From density inequalities to an energy bound: Th²⁷⁺

The thorium ion Th²⁷⁺ has 63 electrons and a fixed nucleus, with H = Σᵢ(−½∇ᵢ² − 90/rᵢ) + W (continuum, nonrelativistic, atomic units), where W sums 1/rᵢⱼ over 1953 pairs. A state with density ρ has kinetic energy T ≥ K∫ρ^(5/3) with K = 2.235 (Lieb–Thirring, with Frank, Hundertmark, Jex and Nam's constant), and ⟨W⟩ ≥ D(ρ) − C∫ρ^(4/3) with C = 1.68 (Lieb–Oxford), where D is the Hartree energy. Use them to bound Th²⁷⁺'s lowest energy E.

Bounds are rounded outwards (lower ones down, upper ones up). Gaps and percentages come from the printed numbers.

The Hartree–Fock determinant [Kr] 4d¹⁰ 4f¹⁴ 5s² 5p ²P° gives E ≤ −24059. It has T = 24059 against K∫ρ^(5/3) = 17887, and a repulsion 390 below its Hartree energy against the allowance C∫ρ^(4/3) = 853 (ρ spherically averaged). So Lieb–Thirring gives away 6172, or 26% of T, and Lieb–Oxford 463.

Without W, Lieb–Thirring gives E ≥ −1.471 × 90² × 63^(1/3) ≥ −47411, where the exact shells give −90²(2/2 + 8/8 + 18/18 + 32/32 + 3/50) ≥ −32886. To keep W, use D(ρ) ≥ ∫Vρ − D(σ), which drops D(ρ − σ) ≥ 0. Here σ is a sum of Gaussians of charges q and radii a, with the potential V = Σq erf(r/a)/r. Then E ≥ 63μ − D(σ) + ∫min[Kρ^(5/3) − Cρ^(4/3) − (90/r − V + μ)ρ], minimized over ρ at each point. With (q, a) = (1, 0.0062), (6.2, 0.03), (19.4, 0.094), (36.1, 0.26) and μ = −41, E ≥ −36622. That is still 3736 below the bare shells.

Instead, apply Lieb–Thirring only to a share ε of T, just to tame the concave term, and keep the rest exact. As f(ρ) = εKρ^(5/3) − Cρ^(4/3) ≥ −C²ρ/(4εK), that costs about εT + 63C²/(4εK) = 24059ε + 19.9/ε, which suggests ε ≈ 0.029. The full bound is best at ε = 0.028, which leaves 63 electrons in h = −0.486∇² − 90/r + V − C²/(0.112K), a shift of about 11.3. Then (q, a) = (1.2, 0.0095), (5, 0.037), (14.8, 0.1), (34.3, 0.28), (7.7, 0.48) gives D(σ) ≤ 7777.29 (the unrounded sum of self-energies near 60.5, 270, 874, 1676, 49.3 and cross terms near 177, 200, 166, 21.7, 783, 685, 90.2, 1927, 262, 536) and, per electron, the lower bounds 1s² −3633.54, 2s² −652.05, 2p⁶ −630.56, 3s² −187.81, 3p⁶ −177.55, 3d¹⁰ −158.48, 4s² −71.74, 4p⁶ −67.12, 4d¹⁰ −58.56, 4f¹⁴ −46.84, 5s² −40.53, 5p −38.60, so E ≥ −17287.48 − 7777.29 ≥ −25065.

A better line under f is a tangent to its convex envelope g, taken at the local value of σ: f(ρ) ≥ g(σ) + g′(σ)(ρ − σ). For ε = 0.04, g = f above ρ = (C/(2εK))³ = 830, where the determinant has about 17 electrons. Now h = −0.48∇² − 90/r + V + g′(σ), with (q, a) = (0.13, 0.0047), (1.2, 0.011), (5.7, 0.04), (16.3, 0.11), (39.1, 0.31). The tables give its terms at a few radii (adding V's parts as rounded), and then its filled levels beside the unscreened ones.

r | σ | V | g′(σ)
0.01 | 90700 | 13 + 96 + 158 + 167 + 142 = 576 | 200
0.03 | 11500 | 4 + 40 + 135 + 163 + 142 = 484 | 25.4
0.1 | 1210 | 1 + 12 + 57 + 131 + 138 = 339 | −6.95
0.3 | 93.7 | 0.4 + 4.0 + 19.0 + 54.3 + 108.0 = 185.7 | −7.89
1 | 0.00713 | 0.1 + 1.2 + 5.7 + 16.3 + 39.1 = 62.4 | −7.89

subshell | electrons | −90²/(1.92n²) | determinant's orbital energy | level ≥
1s | 2 | −4219 | −3577 | −3520.51
2s | 2 | −1055 | −645 | −638.05
2p | 6 | −1055 | −624 | −619.19
3s | 2 | −469 | −183 | −183.07
3p | 6 | −469 | −172 | −173.79
3d | 10 | −469 | −153 | −156.35
4s | 2 | −264 | −64.9 | −68.34
4p | 6 | −264 | −60.1 | −63.98
4d | 10 | −264 | −51.2 | −55.77
4f | 14 | −264 | −39.0 | −44.18
5s | 2 | −169 | −30.4 | −37.65
5p | 1 | −169 | −28.6 | −35.81

With D(σ) ≤ 7827.34 (the unrounded sum of self-energies near 1.43, 52.2, 324, 964, 1967 and cross terms near 14.7, 20.8, 21.7, 18.5, 186, 200, 171, 896, 805, 2186) and ∫[σg′(σ) − g(σ)] ≤ 250.94, E ≥ −16812.53 − 7827.34 − 250.94 ≥ −24891. Other shares, with σ refitted, give:

ε | constant shift: E ≥ | tangent: E ≥ | gain
0.01 | −25901 | −25896 | 5
0.02 | −25150 | −25095 | 55
0.08 | −25980 | −25062 | 918
0.2 | −29690 | −25877 | 3813

Evaluating each step in the determinant splits the gap (uncertified):

step | constant, ε = 0.028 | tangent, ε = 0.04
Lieb–Oxford | 463 | 463
Lieb–Thirring on εT | 173 | 247
replacing f by a line | 358 | 112
D(ρ − σ) | 1 | 2
the rest (orbital relaxation, mesh and rounding) | 11 | 8

The pointwise, constant and tangent bounds miss the determinant by 52%, 4.2% and 3.5% of its energy. In the last, Lieb–Oxford causes 56% of the gap. The bound −24891 closes 91% of the bare shells' gap. Onsager's smearing, which needs no share of T, gives the best bound, E ≥ −24434. The pointwise, constant and tangent bounds took 0.5, 1 and 7 seconds, but the constant one started from the σ of Onsager's bound, which took 6.